Sturmian bounds for H₈⁷⁺ as a hexagonal bipyramid

Nuclei 1–6 (charge 1) are at height z = 0, 3 from the z axis, at azimuths 0°, 60°, …, 300°; nucleus 7 (charge 1) is at (0,0,1.8); nucleus 8 (charge 1) is at (0,0,−1.8). They are held fixed. An electron in ℝ³, at distances r₁, …, r₈ from them, has H = −½Δ − 1/r₁ − … − 1/r₈ in atomic units. We enclose its ground energy E.

Bounds are rounded outwards (lower ones down, upper ones up), and the ratios Mv/v up for E's lower bound and down for its upper one. Gaps and percentages of −E come from the printed bounds.

The point group D₆h makes the sites within {1–6} and {7,8} equivalent. The table gives the distances Rᵢⱼ, the potential of the other charges Zⱼ, and ⟨H⟩ (rounded up) in each nucleus's own 1s orbital. Distances, overlaps and matrices are shown rounded, but used unrounded.
site | to 1 | to 2 | to 3 | to 4 | to 5 | to 6 | to 7 | to 8 | Σ Zⱼ/Rᵢⱼ | 1s energy
1 | 0 | 3 | 5.20 | 6 | 5.20 | 3 | 3.50 | 3.50 | 1.79 | −2.28
7 | 3.50 | 3.50 | 3.50 | 3.50 | 3.50 | 3.50 | 0 | 3.6 | 1.99 | −2.48
Site 7 gives E ≤ −2.48, and merging all 8 units of charge gives E ≥ −32.

In the inner product of −½Δ + k²/2, k/rᵢ = Σₙ Pᵢₙ/n, where Pᵢₙ projects on the n² Sturmians of shell n about site i (hydrogen orbitals, all with exponent k). So H ≥ −k²/2 exactly when K = Σ ZᵢPᵢₙ/n is at most k (Birman–Schwinger). Past shell N, replacing 1/n by 1/(N+1) raises K and gives a lower bound on E, while replacing it by 0 gives an upper bound. As Σₙ Pᵢₙ = 1, either leaves a finite matrix.

For N = 1, K ≤ 4 + ½Σ ZᵢPᵢ₁, and that sum's nonzero eigenvalues are those of Mᵢⱼ = S(Rᵢⱼ)Zⱼ, with the overlap S(R) = (1+kR)e^(−kR). For a positive v, the top one lies between the least and greatest (Mv)ᵢ/vᵢ (Collatz–Wielandt). At k = 4.6, S(3) = 1.5×10⁻⁵ and the rest are under 0.0005. With v = 1 the greatest ratio is 1.001. So K ≤ 4 + 1.001/2 ≤ 4.6, and E ≥ −10.58.
For the upper bound, K ≥ Σ ZᵢPᵢ₁. At k = 1.3, S(3) = 0.099, S(3.50) = 0.059, S(3.6) = 0.053, S(5.20) = 0.0090 and S(6) = 0.0036. Here are M, with its columns summed over equivalent sites, and a v:
M | 1–6 | 7,8 | v | Mv/v
1 | 1.220 | 0.117 | 1 | 1.337
7 | 0.352 | 1.053 | 1 | 1.405
So K reaches 1.337 ≥ 1.3, and E ≤ −0.845.

For N = 2, K ≤ 8/3 + Σ Zᵢ(2Pᵢ₁/3 + Pᵢ₂/6). The ground state is positive, hence symmetric, which leaves 6 functions: the 1s, the 2s and the 2p that points away from the centroid, each summed over equivalent sites and divided by the root of their number. With w = kR, overlaps along a bond are e^(−w) times −2w²/3 (1s, 2s), 1+w−2w²/3+w³/3 (2s, 2s), 2w(1+w)/3 (1s, facing 2p), w(1+w−w²)/3 (2s, facing 2p), 1+w−w³/3 (parallel 2pσ) and 1+w+w²/3 (2pπ). At k = 3.4, let G be the Gram matrix, and d be 3.4 − 8/3 divided by 2Zᵢ/3 or Zᵢ/6. Then G ≤ diag(d) proves K ≤ k.
G | 1s on 1–6 | 2s on 1–6 | 2p on 1–6 | 1s on 7,8 | 2s on 7,8 | 2p on 7,8 | d
1s on 1–6 | 1.001 | −0.005 | −0.003 | 0.0003 | −0.002 | −0.001 | 1.1
2s on 1–6 | −0.005 | 1.022 | 0.012 | −0.002 | 0.011 | 0.006 | 4.4
2p on 1–6 | −0.003 | 0.012 | 1.009 | −0.002 | 0.010 | 0.006 | 4.4
1s on 7,8 | 0.0003 | −0.002 | −0.002 | 1.000 | −0.0005 | −0.001 | 1.1
2s on 7,8 | −0.002 | 0.011 | 0.010 | −0.0005 | 1.003 | 0.003 | 4.4
2p on 7,8 | −0.001 | 0.006 | 0.006 | −0.001 | 0.003 | 1.003 | 4.4
diag(d) − G has the positive pivots 0.0992, 3.38, 3.39, 0.0999, 3.40 and 3.40, so E ≥ −5.78.

More shells, with k tuned, give these bounds in interval arithmetic. Only functions invariant under D₆h are needed, as the ground state is positive.
N | functions | tail 8/(N+1) | lower | upper | gap/(−E) | time
1 | 2 | 4 | −10.2 | −0.8 | 343% | 20 ms
2 | 6 | 8/3 | −5.56 | −1.28 | 156% | 10 ms
3 | 13 | 2 | −3.81 | −1.78 | 74% | 20 ms
4 | 23 | 8/5 | −3.05 | −2.21 | 31% | 10 ms
6 | 55 | 8/7 | −2.78 | −2.67 | 4.0% | 20 ms
8 | 109 | 8/9 | −2.752 | −2.721 | 1.1% | 30 ms
12 | 302 | 8/13 | −2.7435 | −2.7357 | 0.28% | 0.1 s
16 | 645 | 8/17 | −2.7418 | −2.7384 | 0.12% | 0.4 s
20 | 1179 | 8/21 | −2.7412 | −2.7393 | 0.069% | 1.6 s
From N = 12 to 20 the gap falls like N^−2.8. The upper bound passes site 7's −2.48 by N = 6. An uncertified Ritz calculation in 380 Gaussians gives −2.7404.

A cut only misprices the weight beyond it. Here, uncertified, are the N = 20 trial state's weights ⟨Pᵢₙ⟩ in percent, the Gaussians' ⟨1/rᵢ⟩ = −∂E/∂Zᵢ, and the same derivative of the N = 2 lower bound.
site | n=1 | 2 | 3 | 4 | 5 | 6 | 7 | n>7 | ⟨1/rᵢ⟩ | at N=2
1 | 2.5 | 5.9 | 14.3 | 25.4 | 27.0 | 15.4 | 4.8 | 4.7 | 0.339 | 1.44
7 | 13.2 | 18.5 | 24.0 | 24.3 | 13.8 | 2.6 | 1.0 | 2.6 | 0.531 | 1.24
So ⟨−½Δ⟩ ≈ −2.740 + 6×0.339 + 2×0.531 ≈ 0.36. Cutting only some sites from 16 shells to 2 drops the lower bound from −2.742 to −4.805 for {1–6} (75% of −E) and −2.928 for {7,8} (6.8%).

Changing the charge of {1–6}, at N = 16:
charge | E
0.25 | [−1.2935, −1.2908]
0.5 | [−1.7623, −1.7595]
0.75 | [−2.2439, −2.2411]
1 | [−2.7418, −2.7384]
1.25 | [−3.2649, −3.2578]
1.5 | [−3.833, −3.811]
E is concave in it, with slope −6⟨1/r₁⟩. So the chords from 1 to 0.75 and 1.25 prove 0.32 ≤ ⟨1/r₁⟩ ≤ 0.351.